How a Zeeman field on C polarizes the rest of HCS⁻

HCS⁻ lies in the yz plane, with z pointing from C to S and H on the +y side. It has C–H = 1.15 Å, C–S = 1.69 Å and ∠HCS = 105°. Ĥ is the Coulomb Hamiltonian of 12 electrons (12 more are frozen) in 9 orbitals: 6a′² 7a′² 8a′² 9a′² 2a″² 10a′² of Hartree–Fock (RHF) in aug-cc-pVDZ, and the 3 virtual combinations closest to the STO-3G space. Its rounded integrals define a finite-basis problem, not the continuum one. Energies are in Eh, with totals counted from E(RHF) = −435.911 Eh. The Fock levels are 6a′ −0.781 (54% on S), 7a′ −0.508 (41% on S), 8a′ −0.292 (43% on S), 9a′ −0.197 (53% on C), 2a″ −0.163 (76% on S), 10a′ −0.068 (62% on S), 3a″ 0.409 (76% on C), 11a′ 0.732 (51% on S) and 12a′ 0.803 (51% on C). Percentages are uncertified weights of orbitals on atoms and, below, of vectors in excitations i → a of the RHF determinant (only the largest are listed).

ψ is the lowest of 1316 ¹A′ states (in Cs), with energy E₀. Let O_b be the valence spin S_z on atom b, in Löwdin-orthogonalized projections of the valence STO-3G functions. Adding −εO_a to Ĥ, where a is C, changes ⟨O_b⟩ by εR_b to first order. Bound R_b, first when b is H. Bounds are rounded outwards. Widths are taken from the printed bounds; other table entries, intermediate steps and diagnostics use unrounded values.

As an exception, the self-response's ratio to the uncoupled one comes from the printed numbers. Its range is rounded outwards.

R_b = 2⟨f|K⁻¹|g⟩, where K = Ĥ − E₀, and f and g are O_aψ and O_bψ, both triplets. An untimed diagonalization, then verified, supplies ψ and the gap in K ⪰ Δ for each symmetry in which f has a part:
symmetry | states | lowest state | Δ | f consists of | ‖f‖ | ‖g‖ | ⟨f, g⟩
³A′ | 1680 | 94% 2a″ → 3a″ | 0.207 | 29% 2a″ → 3a″ and 16% 7a′ → 12a′ | 0.657 | 0.3862 | −0.1531

For any x and y, with residuals r = f − Kx and s = g − Ky, J = ⟨f, y⟩ + ⟨x, s⟩ is off by ⟨r|K⁻¹|s⟩. As ‖2K⁻¹ − 1/Δ‖ ≤ 1/Δ, R_b lies in 2J + (⟨r, s⟩ ± ‖r‖‖s‖)/Δ (Barnsley–Robinson). With x = y = 0 this is (−0.1531 ± 0.6570×0.3862)/0.207 ≈ [−1.97, 0.49]. Taking x = f/ω, with f's mean excitation energy ω = 0.490, and y likewise, gives −0.5150 + (−0.01526 ± 0.3526×0.1082)/0.207 ≈ [−0.78, −0.40]. Later rows make J stationary in larger spaces: the span of O_cψ over all atoms c, or excitations of the determinant. Widths are relative to the uncertified R_b = −0.564.
x and y | dimension | ms | 2J | centre shift | ± | R_b | relative width | R_a
x = y = 0 | 0 | 9 | 0 | −0.74 | 1.226 | [−1.97, 0.49] | 436% | [0.00, 4.18]
x ∝ f, y ∝ g | 1 | 17 | −0.515 | −0.074 | 0.184 | [−0.78, −0.40] | 67% | [1.76, 2.97]
span of all O_cψ | 2 | 15 | −0.517 | −0.067 | 0.191 | [−0.78, −0.39] | 69% | [1.80, 3.10]
singles | 11 | 33 | −0.478 | −0.325 | 0.682 | [−1.49, −0.12] | 243% | [1.88, 5.27]
up to doubles | 107 | 37 | −0.486 | −0.322 | 0.593 | [−1.41, −0.21] | 213% | [2.06, 4.75]
up to triples | 502 | 41 | −0.56 | −0.0239 | 0.0493 | [−0.634, −0.534] | 18% | [2.38, 2.63]
up to quadruples | 1147 | 120 | −0.5626 | −0.0067 | 0.0113 | [−0.581, −0.558] | 4.1% | [2.397, 2.450]
up to quintuples | 1590 | 200 | −0.563563 | −0.000049 | 0.00006 | [−0.56368, −0.56355] | 0.023% | [2.40105, 2.40118]

The 2 vectors made from the correlated ψ give an interval 3.1 times narrower than the 107 excitations of the determinant.

For all atoms, beside the uncertified sum over uncoupled RHF orbitals:
b | bonds from C | ⟨f, g⟩ | uncoupled | x ∝ f, y ∝ g | span of all O_cψ | up to quintuples | first of all the trial spaces to fix the sign
C | 0 | 0.4317 | 0.731 | [1.76, 2.97] | [1.80, 3.10] | [2.40105, 2.40118] | x ∝ f, y ∝ g
S | 1 | −0.2785 | −0.528 | [−2.38, −1.20] | [−2.48, −1.25] | [−1.837542, −1.837468] | x ∝ f, y ∝ g
H | 1 | −0.1531 | −0.203 | [−0.78, −0.40] | [−0.78, −0.39] | [−0.56368, −0.56355] | x ∝ f, y ∝ g

The signs provably alternate with the number of bonds. By the best bounds on R_a, the self-response is 3.28 to 3.29 times the uncoupled one.